Vibrational levels v = 0 to 8 of ¹³³Cs¹⁵N

The ³Σ⁻ state of ¹³³Cs¹⁵N, not rotating and with electron spin ignored, is modelled in cm⁻¹ on the whole line by

H = −2.114 d²/dx² + V, V = 7010y² − 100y⁴ + 300y⁵ + 400y⁶, y = 1 − e⁻ˣ < 1.

Here x = 1.3(r − 2.781) for a bond length r in Å, and the reduced mass 13.479 u gives the kinetic coefficient K = 2.114. V was fitted to B3LYP/def2-TZVPP energies from 2.44 to 3.44 Å (rms error 0.4 cm⁻¹ about its unrounded minimum) and made to keep a single well outside that range; the rounded numbers define H.

Enclose the eigenvalues E₀ < … < E₈. Could a single Morse curve have these 9 levels? All claims are about this model, not about experiment.

Bounds, including derived ones and any figure marked "at least", are rounded outwards (lower ones down, upper ones up). Unless stated otherwise, widths and differences come from the printed numbers.

A lower bound on E₈ from a trial function needs one on E₉ first. The Morse curve M = 6990(y + 0.002)² − 7 lies under V, since V − M ≈ 6.972 − 27.96y + 20y² − 100y⁴ + 300y⁵ + 400y⁶ is never negative for y ≤ 1 (Sturm's theorem). Its levels, 243.6065(v + ½) − 2.114(v + ½)² − 7, are lower bounds by the min–max principle: E₀ ≥ 114.2, E₁ ≥ 353.6, E₂ ≥ 588.8, E₃ ≥ 819.7, E₄ ≥ 1046.4, E₅ ≥ 1268.8, E₆ ≥ 1487.1, E₇ ≥ 1701.1, E₈ ≥ 1910.9 and E₉ ≥ 2116.4.

As trial functions take φ_v = exp(−(57.14 − v)x − 57.6e⁻ˣ) L_v^(114.28 − 2v)(115.2e⁻ˣ), with L a Laguerre polynomial. They are the eigenfunctions of a Morse curve close to 7013.7(y + 0.000694)², and their mean energies ε and variances σ² are rational. Kato's inequalities, ε − σ²/(β − ε) ≤ E_v ≤ ε + σ²/(ε − α) for E_(v−1) ≤ α < ε < β ≤ E_(v+1), pass each level's best bound so far to its neighbour. Going down, the first step is 1918.64128 − 12.342/(2116.4 − 1918.64128) for E₈. Going up from E₀ ≤ 121.1891, the first step is 360.37130 + 2.147/239.1822 for E₁.

v | ε | σ² | lower | upper
0 | 121.18906 | 0.7701 | 121.1858 | 121.1891
1 | 360.37130 | 2.147 | 360.3621 | 360.3803
2 | 595.31544 | 3.0856 | 595.3020 | 595.3286
3 | 826.07237 | 3.4264 | 826.0572 | 826.0873
4 | 1052.69024 | 3.2307 | 1052.6757 | 1052.7045
5 | 1275.21452 | 2.8918 | 1275.2012 | 1275.2276
6 | 1493.68804 | 3.2521 | 1493.6728 | 1493.7030
7 | 1708.15106 | 5.7149 | 1708.1238 | 1708.1778
8 | 1918.64128 | 12.342 | 1918.5788 | 1918.7000

Lehmann's method uses all functions at once: if (H − λ)(H − 2116.4) is negative on a j-dimensional space, at least j levels lie between λ and 2116.4, and as at most 9 lie below that, E_(9−j) > λ. Take exp(−(49.14 + k)x − 57.6e⁻ˣ) for k = 0, …, N − 1, which span φ₀ to φ₈ at N = 9. With Ritz values from above, the widths for some of the levels, in parts per million of the fundamental (239.2 cm⁻¹), are as follows. The first row is the table above, and the others are taken before rounding. Only the first row's time includes optimizing the exponents.

functions | E₀ | E₁ | E₄ | E₆ | E₇ | E₈ | time
one each | 14 | 76 | 120 | 130 | 230 | 510 | 1.0 s
N = 9 | <0.001 | <0.001 | 0.61 | 15 | 44 | 220 | 9 ms
N = 13 | <0.001 | <0.001 | <0.001 | 0.040 | 0.31 | 21 | 10 ms
N = 17 | <0.001 | <0.001 | <0.001 | <0.001 | <0.001 | 0.0064 | 20 ms

For v = 3, 4 and 5, ε is provably below E_v (by up to 0.0011), so the mean alone would have been a false upper bound. The best of these enclosures for ¹³³Cs¹⁵N, rounded outwards, are:

v | E_v | E_v − 2E_(v−1) + E_(v−2)
0 | [121.18586, 121.18587] | –
1 | [360.36872, 360.36873] | –
2 | [595.31405, 595.31406] | [−4.23755, −4.23751]
3 | [826.07239, 826.07240] | [−4.18701, −4.18697]
4 | [1052.69130, 1052.69131] | [−4.13945, −4.13941]
5 | [1275.21530, 1275.21531] | [−4.09493, −4.09489]
6 | [1493.68595, 1493.68596] | [−4.05337, −4.05333]
7 | [1708.14188, 1708.14189] | [−4.01474, −4.01470]
8 | [1918.61879, 1918.61880] | [−3.97904, −3.97900]

A Morse spectrum has equal second differences, so these levels are not one. Extrapolating it from the lowest three gives 28E₂ − 48E₁ + 21E₀ for v = 8. That lies in [1915.99742, 1915.99839], and is too low by at least 2.6 cm⁻¹.

Gaps and ratios use the printed bounds unless stated. Intermediate decimals and uncertified values are each rounded from full precision.